Consistent marginals for the spin-1 Heisenberg chain of linked isosceles triangles

Each cell n ∈ ℤ has spins aₙ, bₙ and cₙ of length 1 (ħ = 1), and

H = Σₙ [aₙ·bₙ + bₙ·cₙ + 0.5 aₙ·cₙ + 0.75 cₙ·aₙ₊₁].

Bound the ground-state energy per cell, e, by requiring a cluster's density matrix to look translation invariant.

Gaps and percentages come from the printed, rounded numbers.

On the consecutive sites a₁, b₁, c₁, a₂, b₂, c₂ (written a₁…c₂), sharing each term equally among its copies gives

K = (1/2) (a₁·b₁ + a₂·b₂ + b₁·c₁ + b₂·c₂) + (1/4) (a₁·c₁ + a₂·c₂) + (3/4) c₁·a₂,

whose translates add up to H. The lowest sectors of K begin at −3.69501 for total spin 0 (15 multiplets), −3.556 for 1 (36) and −2.945 for 2 (40). So e ≥ −3.696 (bounds are verified and rounded outwards). Averaged over translations, the true state has the same reduced density matrix (marginal) on a₁b₁c₁ and a₂b₂c₂, and minimizing ⟨K⟩ under that condition raises the bound to −3.552. To see what matters, each row below requires one more operator to have the same mean on all its copies in the cluster. Each was picked for its gain and simplicity, from up to 13 tried at that step.

operator | copies' means in the previous optimal density matrix | e ≥ | part of the full gain so far
aₙ·bₙ | −1.84, −0.83 | −3.563 | 92%
{bₙ·aₙ, aₙ·cₙ} (anticommutator) | −1.63, −2.22 | −3.553 | 99%

The multipliers of these conditions add terms that cancel between translates. Rounded, they give the certificate

K′ = 0.2 a₁·b₁ + 0.8 a₂·b₂ + 0.5 b₁·c₁ + 0.5 b₂·c₂ + 0.25 a₁·c₁ + 0.25 a₂·c₂ + 0.75 c₁·a₂ + 0.05 {b₁·a₁, a₁·c₁} − 0.05 {b₂·a₂, a₂·c₂}.

The lowest sectors of K′ begin at −3.554 for total spin 0, −3.540 for 1 and −3.448 for 2. So e ≥ −3.554. The last row's −3.553 uses the multipliers before rounding, and the full −3.552 uses all the conditions, in separate certificates.

Matrix-product states of bond dimension χ give e ≤ −3.444 (χ = 2), −3.476 (χ = 4), −3.5153 (χ = 8) and −3.5155 (χ = 16 to 32). The best product state found has −2.2500, so the correlation energy is about 1.2655. The table's three lower bounds impose no condition, equal means for the terms of H, and equal marginals. The gap from the third to −3.5155 is given relative to the correlation energy.

best cluster tried of each length | states | no condition | terms of H | marginals | gap | time
a₁…a₂ | 81 | −3.770 | −3.770 | −3.770 | 20% | 0.5 s
c₁…a₃ | 243 | −3.554 | −3.554 | −3.554 | 3.0% | 0.05 s
a₁…c₂ | 729 | −3.696 | −3.558 | −3.552 | 2.9% | 0.3 s
b₁…b₃ | 2187 | −3.893 | −3.532 | −3.527 | 0.91% | 0.4 s
a₁…b₃ | 6561 | −3.581 | −3.530 | −3.5229 | 0.58% | 7 s

Hence −3.5229 ≤ e ≤ −3.5155. The lower bound comes from the marginals on a₁…b₃, by a separate certificate that is not printed. On a₁…b₃, operators outside H close 49% of the gap left at −3.530.

uncertified mean | optimum on 6 spins | on 8 | trial state
aₙ·bₙ | −1.378 | −1.368 | −1.355
bₙ·cₙ | −1.378 | −1.370 | −1.355
aₙ·cₙ | 0.631 | 0.597 | 0.543
cₙ·aₙ₊₁ | −1.482 | −1.445 | −1.437
{bₙ·aₙ, aₙ·cₙ} | −2.113 | −2.038 | −1.914

The optimum has entropy under 0.01 bits on a₁…c₂ but 2.25 on a₁b₁c₁, a drop that no translation-invariant state can have. On a₁…b₃ the drop is 1.2 bits.

With coefficient g on O = cₙ·aₙ₊₁, equal marginals within a₁…b₃ and freshly optimized trial states with χ ≤ 16 give:

g | e ≥ | e ≤ | product state | gap | ⟨O⟩ at the optimum | in the trial state
0.375 | −2.9947 | −2.9907 | −1.8750 | 0.36% | −1.370 | −1.360
0.75 | −3.5229 | −3.5155 | −2.2500 | 0.58% | −1.445 | −1.437
1.125 | −4.0775 | −4.0674 | −2.6250 | 0.70% | −1.513 | −1.506
1.5 | −4.657 | −4.644 | −3.000 | 0.79% | −1.575 | −1.569
2.25 | −5.880 | −5.862 | −3.750 | 0.85% | −1.682 | −1.677